Freezing one spin at a time: a lower bound for a 16-site piece of the square lattice in the Hubbard model

The sites, with one orbital each, lie on a square grid:

             1   2
     3   4   5   6
 7   8       9  10  11  12
13  14          15  16

The 19 nearest-neighbour bonds are 1–2, 3–4–5–6, 7–8, 9–10–11–12, 13–14, 15–16, 1–5, 2–6, 3–8, 5–9, 6–10, 7–13, 8–14, 10–15 and 11–16. The Hamiltonian is H = −t Σ hᵢⱼ + U Σ nᵢ↑nᵢ↓, where hᵢⱼ = Σσ (c†ᵢσ cⱼσ + h.c.) hops along a bond. Here t = 1 and U = 4, so energies are in units of t.

We bound E₀, the lowest energy of this finite lattice model with eight electrons, from below using only 16×16 matrices.

Bounds are rounded outwards (lower ones down, upper ones up), unless marked “about”. Gaps and percentages come from the printed numbers.

The one-electron levels are ±2.729, ±2.191, ±1.987, ±1.208, ±0.867, ±0.629, ±0.442 and 0 (twice), so eight free electrons close a shell below a gap of 0.341. Minimizing the one-body part and the interaction separately gives about −16.23. From above, the best determinant found, with Sᶻ = 1, gives −12.420 and a matrix-product state of bond dimension 200 gives E₀ ≤ −13.578, a correlation energy of 1.158.

Every multiplet has a state with four electrons of each spin. Write H = H↑ + H↓, where H↑ has the up spins' one-body terms and half of the interaction. The down electrons don't move in H↑ (a Falicov–Kimball model), so its minimum is found by freezing them on four sites, raising those by 2, and filling the lowest four levels. H↓ has the same minimum. There are 1,820 patterns, in 1,456 symmetry classes, and all were bounded in interval arithmetic in 0.1 s. These are the lowest eight and the highest two. A bond is cut if just one of its ends holds a frozen electron.

frozen on | equivalent patterns | bonds cut | moving electrons there | energy ≥
{1, 2, 9, 12} | 1 | 5 | 0.16 | −7.4786
{9, 12, 15, 16} | 1 | 5 | 0.18 | −7.4685
{1, 9, 12, 15} | 1 | 7 | 0.20 | −7.4552
{1, 2, 12, 15} | 1 | 5 | 0.16 | −7.4416
{2, 9, 12, 15} | 1 | 7 | 0.20 | −7.4309
{1, 7, 9, 12} | 2 | 7 | 0.19 | −7.4176
{7, 9, 12, 15} | 2 | 7 | 0.20 | −7.4123
{1, 9, 12, 16} | 1 | 7 | 0.21 | −7.4098
{2, 3, 5, 10} | 1 | 12 | 0.50 | −6.3832
{4, 5, 8, 10} | 1 | 11 | 0.51 | −6.3754

With {1, 2, 9, 12} frozen, the filled levels are −2.467, −2.184, −1.766 and −1.062, and the next is −0.352. Before rounding, the filled levels add up to the table's first energy, so E₀ ≥ 2×(−7.4786) = −14.9572. That closes 48% of the distance from −16.23 to the upper bound and leaves 119% of the correlation energy.

Nothing yet makes the frozen and the moving electrons share one density, as the two spins do at Sᶻ = 0 in any multiplet. Adding Σ wᵢ(nᵢ↑ − nᵢ↓) to H↑ and subtracting it from H↓ leaves H unchanged, and keeps the halves mirror images. A moving electron now pays wᵢ and a frozen one −wᵢ. The table gives mean densities per spin and site for the pattern above, each rounded on its own, and tuned values of w, with w₁ = 0.

equivalent sites | frozen | moving | trial state | w
1 | 1 | 0.05 | 0.25 | 0
2 | 1 | 0.05 | 0.29 | 0.03
3 | 0 | 0.43 | 0.28 | 0.02
4 | 0 | 0.38 | 0.27 | 0.06
5 | 0 | 0.40 | 0.30 | 0.19
6 | 0 | 0.37 | 0.26 | 0.09
7, 14 | 0 | 0.25 | 0.24 | 0.07
8 | 0 | 0.33 | 0.28 | 0.16
9 | 1 | 0.05 | 0.23 | −0.04
10 | 0 | 0.33 | 0.27 | 0.19
11 | 0 | 0.28 | 0.27 | 0.15
12 | 1 | 0.02 | 0.12 | −0.16
13 | 0 | 0.31 | 0.26 | 0.09
15 | 0 | 0.21 | 0.20 | −0.02
16 | 0 | 0.29 | 0.22 | 0.03

lowest patterns now | bonds cut | filled levels' sum ≥ | Σw over the pattern | energy ≥
{7, 9, 10, 15} | 6 | −6.8688 | 0.2 | −7.0688
{7, 11, 12, 16} | 4 | −6.9764 | 0.09 | −7.0664
{7, 11, 13, 16} | 5 | −6.7255 | 0.34 | −7.0655
{7, 9, 10, 13} | 6 | −6.7552 | 0.31 | −7.0652
{6, 11, 12, 16} | 5 | −6.9546 | 0.11 | −7.0646
{7, 8, 13, 14} | 1 | −6.6743 | 0.39 | −7.0643

So E₀ ≥ 2×(−7.0688) = −14.1376, and the gap shrinks by 59%, to 48% of the correlation energy. For other U and electron numbers N the same steps give:

U | N | a lowest pattern at w = 0 | bonds cut | E₀ ≥ | with tuned w | E₀ ≤ (determinant)
−4 | 8 | {2, 5, 8, 10} | 13 | −24.593 | −24.110 | −22.079
0.5 | 8 | {1, 9, 12, 15} | 7 | −15.981 | −15.739 | −15.674
2 | 8 | {1, 9, 12, 15} | 7 | −15.406 | −14.773 | −14.061
8 | 8 | {1, 2, 9, 12} | 5 | −14.524 | −13.676 | −10.663
16 | 8 | {1, 2, 9, 12} | 5 | −14.193 | −13.423 | −10.169
4 | 2 | {13} | 2 | −5.458 | −5.197 | −4.993
4 | 4 | {12, 16} | 3 | −9.732 | −9.424 | −8.821
4 | 6 | {3, 4, 12} | 3 | −13.297 | −12.460 | −11.322
4 | 10 | {1, 7, 12, 15, 16} | 7 | −15.445 | −14.850 | −12.334
4 | 12 | {1, 7, 12, 14, 15, 16} | 9 | −14.897 | −14.227 | −11.354
4 | 14 | {1, 4, 6, 7, 9, 12, 14} | 14 | −13.552 | −12.961 | −9.926